A spin glass with local fields on the checkerboard lattice, repeating every 18 sites

The infinite checkerboard lattice consists of the integer points (x, y) with x + y odd, with metric R² = x² + y². Only symmetries that also keep the grid of points with x and y both even count. Spins σ = ±1 have H = −Σ J σσ′ − Σ η σ, with bonds on the pairs at R² = 2 and those at 4 with a grid point at their midpoint. The couplings have periods (6,0) and (0,6). A cell's sites are a (1,0), b (3,0), c (5,0), d (0,1), e (2,1), f (4,1), g (1,2), h (3,2), i (5,2), j (0,3), k (2,3), l (4,3), m (1,4), n (3,4), o (5,4), p (0,5), q (2,5), r (4,5). Two letters name a bond, which may cross into the next cell. Unless listed, J = 1 and η = 0.

Sample 1: J = −1 on ae, bf, bq, br, cr, eq, hi, km; η = −1 on m, q; η = 1 on f, i, r.
Sample 2: J = −1 on be, eg, eh, ek, fh, fi, gj, gk, il, jm, jo, mo, mq; η = 1 on g, j; η = −2 on d.
Sample 3: J = −1 on eg, ek, hk, il, jm, km, mo; η = −1 on l; η = 1 on a, e; η = −2 on f, j, n; η = 2 on k, m.
Sample 4: J = −1 on ac, be, br, eg, eh, hl, il, jo, lo, lr, no; η = −1 on b, f, p; η = 1 on h; η = −2 on d, n, q; η = 2 on a, g.

Bound each sample's ground-state energy per cell, E₀, over all configurations of the infinite lattice.

Per cell, E = −S + 2W, where S is the sum of the strengths |J| and |η|, and W is that sum over the broken (positive) terms. A loop with a negative product of J, or a path [a…b] with a negative product of J and its two end fields, must break one of these terms. If such loops and paths are weighted so that those through each term add to at most its strength, their total weight is at most W. Those tried here repeat no letter, paths have at most 6 terms, and loops must close in the infinite lattice.

Sample 1 has S = 59. Its shortest candidates have 3 terms (abe, abq, bcf, cfr, fhi, hil, kmn, kmq), and the best weights give W ≥ 4. Breaking ab, cf, hi, km in every cell would pay for these, but gives adge no break. Allowing up to 4, 5, 6 terms (29, 113, 485 candidates) gives 9, 28/3, 10.
The certificate puts weight 1 on abq, cfr, hil, kmn, behf, [ijm], [qnr], bcpor, adjgke, dgeqmp. So E₀ ≥ −59 + 2·10 = −39.
Setting σ = +1 on the whole cell breaks ae, bf, bq, br, cr, eq, hi, km, m, q (a single letter is a field), so W = 10 and E₀ = −39. The shortest loops and paths proved 40% of W. A ground state can break terms with spare strength only at zero density, and here these are ac, ap, cd, di, fi, fl, gh, gi, hk, jo, jp, kq, ln, lo, lr, mo, no, f.

Sample 2 has S = 58. Its shortest candidates have 3 terms ([dg], [dj], [gj], abe, beq, dgj, egk, fhl, ghk, gij, hil, jmo, jmp, jop, kmq, mnq, mop), and the best weights give W ≥ 9. Breaking be, gj, gk, hl, jm, mq, op, g, j in every cell would pay for these, but gives adge no break. Allowing up to 4, 5 terms (35, 74 candidates) gives 10, 11.
The certificate puts weight 1 on abe, egk, fhl, gij, mnq, mop, [dg], [dj], cdif, cpjor, hilnk. So E₀ ≥ −58 + 2·11 = −36.
Setting σ = +1 only on g, h, i, j breaks be, dg, di, dj, ek, gj, hk, hl, jp, mo, mq, so W = 11 and E₀ = −36. The shortest loops and paths proved 82% of W. Strength is spare on ac, ad, ap, aq, bc, bf, bq, br, dp, eh, eq, fr, gh, jm, km, kq, lo, lr, no, nr.

Sample 3 has S = 67. Its shortest candidates have 3 terms ([ek], [km], [kn], [mn], egh, fil, ghk, hil, jmp, kmn, kmq, mop), and the best weights give W ≥ 7. Breaking ek, gh, il, km, kn, mn, mp in every cell would pay for these, but gives adge no break. Allowing up to 4, 5 terms (45, 195 candidates) gives 10, 11.
The certificate puts weight 1 on egh, fil, mop, [km], [mn], hknl, [acf], [ebf], [kqn], adgke, apjmq. So E₀ ≥ −67 + 2·11 = −45.
Setting σ = +1 only on k, m breaks eg, gk, il, km, kn, kq, mn, mp, mq, a, e, so W = 11 and E₀ = −45. The shortest loops and paths proved 64% of W.

Sample 4 has S = 68. Its shortest candidates have 3 terms ([ab], [ad], [ap], [aq], [dg], [fh], abe, acd, acp, bcr, beq, bfr, egk, ehk, fhl, fil, jmo, jop, lnr, nor), and the best weights give W ≥ 11. Breaking ac, be, br, dg, ek, fl, jo, nr, a, f in every cell would pay for these, but gives hknl no break. Allowing up to 4 terms (67 candidates) gives 14.
The certificate puts weight 1 on acp, beq, bfr, ehk, fil, jmo, lnr, [aq], [ab], [fh], adge, [djg], [gkn], [nop]. So E₀ ≥ −68 + 2·14 = −40.
Setting σ = +1 only on l breaks ac, be, br, eg, eh, fl, jo, ln, no, a, g, h, so W = 14 and E₀ = −40. The shortest loops and paths proved 79% of W. Strength is spare on bc, cd, cf, cr, di, dp, gh, gi, hi, hl, ij, jp, km, kq, lo, mn, mp, mq, nq, or, d, q.

All this took 0.3 s, with the cell's loops and paths already listed.